Density-matrix conditions for an 11-site piece of the triangular lattice in the extended Hubbard model

The sites, with one orbital each, lie on a triangular grid:

 1   2   3   4   5
   6   7       8   9
    10              11

The 16 nearest-neighbour bonds are 1–2–3–4–5, 6–7, 8–9, 1–6, 2–6, 2–7, 3–7, 4–8, 5–8, 5–9, 6–10, 7–10 and 9–11. The Hamiltonian is H = −t Σ hᵢⱼ + U Σ nᵢ↑nᵢ↓ + V Σ (nᵢ − 1)(nⱼ − 1), where hᵢⱼ = Σσ (c†ᵢσ cⱼσ + h.c.) hops along a bond. Here t = 1, U = 12 and V = 3 on the bonds, so energies are in units of t.

We bound E₀, the lowest energy of this finite lattice model with nine electrons and any spin, by minimizing ⟨H⟩ under conditions that every two-electron density matrix obeys. The dual solutions are verified in interval arithmetic.

Bounds are rounded outwards (lower ones down, upper ones up, after a tiny safety margin that can shift even round values). Gaps, gains and their percentages come from the printed numbers.

The one-electron levels are −3.288, −2.672, −1.068, −0.618, −0.457, 0.551, 1, 1.312, 1.572, 1.618 and 2.050, so nine free electrons leave an open shell, with one in the orbital at −0.457. The best determinant found gives E₀ ≤ −6.066 and a Lanczos vector of spin 1/2 over 152,460 determinants gives E₀ ≤ −8.301, a correlation energy of 2.235.

Averaged over spin rotations and the four permutations of the sites that preserve H, the one- and two-electron density matrices have 1645 distinct entries, which fix ⟨H⟩ and are tied by ⟨Σnᵢ⟩ = 9 and ⟨c†c(Σnᵢ − 9)⟩ = 0. Condition D asks for ⟨A†A⟩ ≥ 0 for every combination A of products cc, which gives blocks of 66 singlet and 55 triplet pairs. Alone, it lets all 36 electron pairs take the ground state of two electrons with the one-body terms divided by 8, after the products of charges are expanded. That energy is at least −3.2645 for a singlet and −3.2645 for a triplet, so E₀ ≥ 48 + 36×(−3.2645) = −69.5220. This puts 4.61 electrons in one orbital.

Q does the same for c†c†, and G for c†c less a constant, with 121 charge and 121 spin operators. T1 and T2 ask for ⟨A†A + AA†⟩ ≥ 0 with A made of ccc or of c†cc, in which three-electron terms cancel. Here their terms lie on at most two sites or on one of the 23 connected triples. Symmetry splits the blocks further.

conditions | largest block | seconds | E₀ ≥ | gap/correlation energy
DQ | 40 | 2.2 | −39.557 | 1398%
DG | 69 | 3.8 | −10.393 | 94%
DQG | 69 | 4.4 | −10.358 | 92%
DQG + T1 | 84 | 5.9 | −9.745 | 65%
DQG + T2 terms within a bond | 69 | 4.3 | −10.259 | 88%
DQG + T2 terms on any two sites | 191 | 7.2 | −9.839 | 69%
DQG + T1 + T2 | 260 | 14 | −9.336 | 46%
DQG at Sᶻ = ½, without the spin average | 137 | 56 | −10.272 | 88%

The optima found violate the missing conditions by these lowest eigenvalues, for A with a unit vector of coefficients over distinct products of spin orbitals.

optimum | Q (singlet, triplet) | G (charge, spin) | T1 (spin ½, 3/2) | T2 (spin ½, 3/2)
D | −3.5, −3.5 | −16, −16 | −3.5, −1.3 | −10, −10
DQ | imposed | −3.1, −0.74 | −0.50, −0.50 | −3.1, −0.77
DG | −0.077, ≥ 0 | imposed | −0.070, −0.033 | −0.10, −0.065
DQG | imposed | imposed | −0.064, −0.033 | −0.10, −0.061
DQG + T1 | imposed | imposed | imposed | −0.035, −0.046

A most violated T2 operator at the DQG optimum has 0.04%, 69.37% and 30.59% of its weight on one, two and three sites. Of the 1.022 that T1 and T2 gain together, T1 alone brings 60% and T2 within bonds 10%. Taking one block out of DQG lowers its unrounded bound by 29.199 for G's charge block, 2.886 for D's singlets, 0.773 for G's spin block, 0.046 for D's triplets and 0.034 for Q's singlets, and by under 0.001 for Q's triplets. Some of the uncertified optimal moments compare with the symmetry-averaged trial state's as follows.

moment | DQ | DQG | all five | trial state
⟨n₁⟩ | 0.525 | 0.825 | 0.838 | 0.865
⟨n₂⟩ | 0.995 | 0.834 | 0.817 | 0.824
⟨n₃⟩ | 0.998 | 0.823 | 0.838 | 0.902
⟨n₄⟩ | 1.000 | 0.807 | 0.824 | 0.864
⟨n₅⟩ | 0.999 | 0.790 | 0.767 | 0.692
⟨n₁↑n₁↓⟩ | 0.000 | 0.009 | 0.014 | 0.020
⟨n₂↑n₂↓⟩ | 0.000 | 0.020 | 0.031 | 0.036
⟨n₃↑n₃↓⟩ | 0.000 | 0.017 | 0.029 | 0.022
⟨n₄↑n₄↓⟩ | 0.000 | 0.017 | 0.033 | 0.034
⟨n₅↑n₅↓⟩ | 0.000 | 0.013 | 0.021 | 0.022
⟨h₁₂⟩ | 0.102 | 0.753 | 0.718 | 0.859
⟨h₁₆⟩ | 0.265 | 0.726 | 0.685 | 0.618
⟨h₂₃⟩ | 0.007 | 0.645 | 0.639 | 0.455
⟨h₂₆⟩ | −0.028 | 0.540 | 0.587 | 0.773
⟨h₂₇⟩ | −0.011 | 0.492 | 0.526 | 0.306
⟨S₁·S₂⟩ | 0.000 | −0.258 | −0.233 | −0.390
⟨S₁·S₆⟩ | 0.000 | −0.223 | −0.196 | −0.056
⟨S₂·S₃⟩ | 0.000 | −0.201 | −0.180 | −0.097
⟨S₂·S₆⟩ | 0.000 | −0.100 | −0.113 | −0.144
natural occupation 4 | 1.000 | 1.247 | 1.207 | 1.420
natural occupation 5 | 1.000 | 1.098 | 1.015 | 1.005
natural occupation 6 | 1.000 | 0.482 | 0.511 | 0.584

As the electron number N varies, the first three rungs give these lower bounds.

N | best determinant | trial spin | E₀ ≤ | DQ | DG | DQG | last gap/correlation energy
5 | −0.978 | 1/2 | −2.329 | −9.047 | −3.090 | −3.083 | 56%
6 | −4.889 | 0 | −6.031 | −18.525 | −6.875 | −6.868 | 73%
7 | −6.186 | 1/2 | −8.024 | −26.505 | −9.178 | −9.170 | 62%
8 | −6.406 | 0 | −8.458 | −33.750 | −10.427 | −10.409 | 95%
9 | −6.066 | 1/2 | −8.301 | −39.557 | −10.393 | −10.358 | 92%
10 | −4.586 | 0 | −6.257 | −45.171 | −8.742 | −8.679 | 145%
11 | −2.646 | 1/2 | −3.549 | −48.001 | −4.771 | −4.641 | 121%